Building a superpotential for the Cornell potential for strangeonium, one function at a time

In the continuum in three dimensions, H = −2∇² + V(r), in GeV and GeV⁻¹, for two quarks of mass 0.5, with V(r) = −0.6/r + 0.2r. Bound the lowest level E with ℓ = 0 and with ℓ = 1 by factorizing H. Errors are relative to the kinetic energy.

Bounds are rounded outwards (lower ones down, upper ones up). Errors come from the printed numbers, unless stated otherwise.

For ℓ = 0 and any φ(r), let A = d/dr − 1/r + φ. On reduced radial functions H = 2A†A + L, where L = V + 2(φ′ + 2φ/r − φ²), so E ≥ inf L (Barta), as A†A ≥ 0. If the solution of Au = 0 has a finite norm and energy, it gives the upper bound ⟨L⟩. Maximizing inf L is a convex problem. Of 32 candidate terms, each step adds the one that does best and can be rounded and proved in interval arithmetic, with near ties going to the shorter formula. A few of the others, picked by rank, are compared with it, using unrounded and uncertified optima. The tables give each step's bounds, L at a few radii, and the time to round and prove the lower bound. Errors are measured from the middle of the node count's interval.

1. Alone, √(1 + r) leaves an error of 13%. Using a constant instead would make it 3.2 times as large, and using 1/(10 + r) instead would make it 4.5 times as large. With φ = 0.23√(1 + r), L = −0.6/r − 0.1058 + 0.0942r + 0.92√(1 + r)/r + 0.23/√(1 + r) ≥ 0.7, tightest at r ≈ 2.6. Here u = r exp(−23(1 + r)^(3/2)/150).
2. Adding r/√(100 + r²) removes 95% of the error. That gain would be 96% as large with r/(100 + r²), 77% with √(10 + r) and under 1% with 1/r. With φ = 0.16√(1 + r) + 0.4956r/√(100 + r²), L = −0.6/r − 0.0512 + 0.1488r + 0.64√(1 + r)/r + 0.16/√(1 + r) − 0.317184r√(1 + r)/√(100 + r²) + 2.9736/√(100 + r²) − 0.49123872r²/(100 + r²) − 0.9912r²/(100 + r²)^(3/2) ≥ 0.754, tightest at r ≈ 1.8 and 5.3. Here u = r exp(−8(1 + r)^(3/2)/75 − 0.4956√(100 + r²)).
3. Adding r/√(4 + r²) removes 72% of the error. That gain would be 89% as large with 1/(10 + r), 72% with r/(4 + r²) and under 1% with 1/r. With φ = 0.15√(1 + r) + 0.504r/√(100 + r²) + 0.01965r/√(4 + r²), φ′ = 0.075/√(1 + r) + 50.4/(100 + r²)^(3/2) + 0.0786/(4 + r²)^(3/2) and L ≥ 0.75602, tightest at r ≈ 1.7 and 4.4.

A validated node count gives 0.75679287 < E < 0.75679288, with a kinetic energy near 0.432.
step | lower | error | upper | error | L(0.4) | L(1.5) | L(2.8) | L(4.4) | L(7) | time
1 | 0.7 | 13% | 0.7597 | 0.67% | 1.348 | 0.751 | 0.702 | 0.757 | 0.921 | 30 ms
2 | 0.754 | 0.65% | 0.756805 | 0.0028% | 0.8179 | 0.7545 | 0.7558 | 0.7550 | 0.7607 | 70 ms
3 | 0.75602 | 0.18% | 0.7568021 | 0.0021% | 0.75947 | 0.75609 | 0.75644 | 0.75603 | 0.7694 | 0.1 s

Refitting without one term multiplies the final unrounded error by ∞ (√(1 + r)), 73 (r/√(100 + r²)) and 3.6 (r/√(4 + r²)). At step 2 the dual optimum (uncertified), the lowest-energy distribution that these terms can't rule out, puts probabilities 0.68 and 0.32 at r ≈ 1.80 and 5.32. Its ⟨r⟩ ≈ 2.93 and ⟨V⟩ ≈ 0.323 compare with the true 2.97 and 0.324.

For ℓ = 1, L = V + 2(φ′ + 4φ/r − φ²).

1. Alone, √(1 + r) leaves an error of 11%. Using a constant instead would make it 2.7 times as large, and using 1/(20 + r) instead would make it 3.4 times as large. With φ = 0.22√(1 + r), L = −0.6/r − 0.0968 + 0.1032r + 1.76√(1 + r)/r + 0.22/√(1 + r) ≥ 1.245, tightest at r ≈ 4.4. Here u = r² exp(−11(1 + r)^(3/2)/75).
2. Adding r/(400 + r²) removes 95% of the error. That gain would be 99.9% as large with r e^(−0.0025r²). With φ = 0.11√(1 + r) + 23.14r/(400 + r²), L = −0.6/r − 0.0242 + 0.1758r + 0.88√(1 + r)/r + 0.11/√(1 + r) − 10.1816r√(1 + r)/(400 + r²) + 231.4/(400 + r²) − 1163.4792r²/(400 + r²)² ≥ 1.2986, tightest at r ≈ 3.1 and 7.1. Here u = r² (400 + r²)^(−11.57) exp(−11(1 + r)^(3/2)/150).
3. Adding 1/(20 + r) removes 73% of the error. That gain would be 97% as large with a constant. With φ = 0.22√(1 + r) + 10.03r/(400 + r²) − 2.899/(20 + r), φ′ = 0.11/√(1 + r) − 10.03(20 + r)(r − 20)/(400 + r²)² + 2.899/(20 + r)² and L ≥ 1.30073, tightest at r ≈ 3.4 and 6.4.

A validated node count gives 1.30153785 < E < 1.30153786, with a kinetic energy near 0.535.
step | lower | error | upper | error | L(1) | L(2.9) | L(4.5) | L(6.3) | L(9) | time
1 | 1.245 | 11% | 1.3059 | 0.82% | 2.051 | 1.306 | 1.245 | 1.294 | 1.453 | 20 ms
2 | 1.2986 | 0.55% | 1.301563 | 0.0047% | 1.4078 | 1.2988 | 1.3006 | 1.2995 | 1.3066 | 70 ms
3 | 1.30073 | 0.15% | 1.3015409 | 0.00057% | 1.3247 | 1.30100 | 1.30099 | 1.30078 | 1.30636 | 0.1 s

At step 2 the dual optimum (uncertified), the lowest-energy distribution that these terms can't rule out, puts probabilities 0.65 and 0.35 at r ≈ 3.26 and 6.98. Its ⟨r⟩ ≈ 4.56 and ⟨V⟩ ≈ 0.763 compare with the true 4.59 and 0.767.

These factorizations alone put the excitation energy between 0.5439 and 0.5456.